Closed-walk bounds for the Kitaev model on a bond-depleted kagome lattice, K = (3, 2, 3, 1)

Spins 1/2, with their three Pauli matrices Γ, sit on an infinite kagome lattice with 1/3 of its bonds removed. Its 2D cell has six sites (A1, A2, B1, B2, C1, C2), and C2(0,1) is C2 shifted by (0,1) cells. Each cell's eight bonds form four symmetry classes:
class 1, K₁ = 3: A1–C2, A2–C1 (making dimers)
class 2, K₂ = 2: A1–C1, A2–C2(0,1) (making dimers)
class 3, K₃ = 3: A1–B2(−1,0), A2–B1 (making dimers)
class 4, K₄ = 1: B1–B2, B1–B2(0,1) (making chains)
A site uses a different Γ for each of its bonds in H = Σ K ΓᵢΓⱼ. Bound the ground-state energy per site, e, without assuming a flux sector.

Bounds are rounded outwards (lower ones down, upper ones up). Gaps come from the printed bounds.

Kitaev's mapping turns H into free Majorana fermions with conserved bond signs uᵢⱼ = −uⱼᵢ = ±1. For the best signs, e = −⟨|ε|⟩/2, averaged over the eigenvalues ε of Mᵢⱼ = iKuᵢⱼ. Row sums show |ε| ≤ 8. The moments μₙ = ⟨εⁿ⟩ count closed walks, and odd loops cancel against their reverses. Let w₁, w₂ be the mean product of iu around these loops, from −1 (π flux) to 1:
w₁: A1–C1–A2–B1–B2–B1(0,−1)–A2(0,−1)–C2, two octagons a cell
w₂: A1–C2–A2(0,−1)–B1(0,−1)–B2–B1–A2–C2(0,1)–A1(0,1)–B2(−1,1)–B1(−1,0)–B2(−1,0), two dodecagons a cell
With ΣK² = 22 at A1, 11 at B1 and 13 at C1,
  μ₂ = 46/3
  μ₄ = 1190/3
  μ₆ = 34006/3
  μ₈ = 342554 + 1728w₁
  μ₁₀ = 32167256/3 + 170640w₁
  μ₁₂ = 1030703498/3 + 11003040w₁ + 23328w₂

Cauchy–Schwarz gives e ≥ −√μ₂/2 ≥ −1.9579. An even polynomial that touches t = |ε| from above at 2 and 11/2 uses more:
  130196 + 46533t² − 1272t⁴ + 16t⁶ − 148500t = (t − 2)²(2t − 11)²(269 + 60t + 4t²) ≥ 0.
Averaging gives 148500⟨|ε|⟩ ≤ 1561522/3 for any flux. So e ≥ −780761/445500 > −1.7526.

For a trial sector, take u = 1 along each bond as listed, but −1 on B1–B2(0,1), repeated in every cell. Then w₁ = −1 and w₂ = 1, and this sector has μ₄ = 1190/3 and μ₆ = 34006/3. Hölder's inequality gives e ≤ −√(μ₂³/μ₄)/2 ≤ −1.5073, and polynomials under |ε| of degree 8, 12, 16, 20 and 60 give −1.5948, −1.6131, −1.6318, −1.6487 and −1.6606. An uncertified band sum is −1.6630.

Any even polynomial above |ε| on [0, 8] bounds e from below once every loop is given its worst flux. A linear program picks one of each degree, and Sturm's theorem checks it. The last two columns describe the uncertified optimum, and like the gap they use the loop relations.
degree | loop types | e ≥ | with loop relations | relative gap to −1.6606 | touches at t | w₁, w₂
2 | 0 | −1.9579 | −1.9579 | 18% | 3.9 | –
4 | 0 | −1.8779 | −1.8779 | 13% | 3.5, 8.0 | –
6 | 0 | −1.7513 | −1.7513 | 5.5% | 1.9, 5.4 | –
8 | 1 | −1.7384 | −1.7384 | 4.7% | 1.7, 5.3, 8.0 | −1
10 | 1 | −1.6943 | −1.6943 | 2.0% | 1.0, 4.0, 5.7 | −1
12 | 2 | −1.6903 | −1.6899 | 1.8% | 0.9, 3.9, 5.6, 8.0 | −1, 1
14 | 5 | −1.6800 | −1.6793 | 1.1% | 0.7, 3.5, 5.0, 5.7 | −1, 1
16 | 6 | −1.6794 | −1.6785 | 1.1% | 0.7, 3.5, 4.9, 5.7, 8.0 | −1, 1
18 | 17 | −1.6779 | −1.6759 | 0.92% | 0.7, 3.1, 4.1, 5.3, 5.8 | −1, 1
20 | 33 | −1.6777 | −1.6757 | 0.91% | 0.7, 3.0, 4.1, 5.3, 5.8 | −1, 1
Two loops of type 1 merge into one of type 2, whose sign is their product. That relation requires −2w₁ − w₂ ≤ 1. Without the relations, the optimum at degree 12 has w₁ = −1 and w₂ = −1, which makes the left side 3.

The best lower bound is the table's entry for degree 20 with loop relations, from a separate polynomial that isn't printed. So −1.6757 ≤ e ≤ −1.6606. The 0.0151 between the bounds is too wide for this energy argument to fix the sign of w₁ or w₂.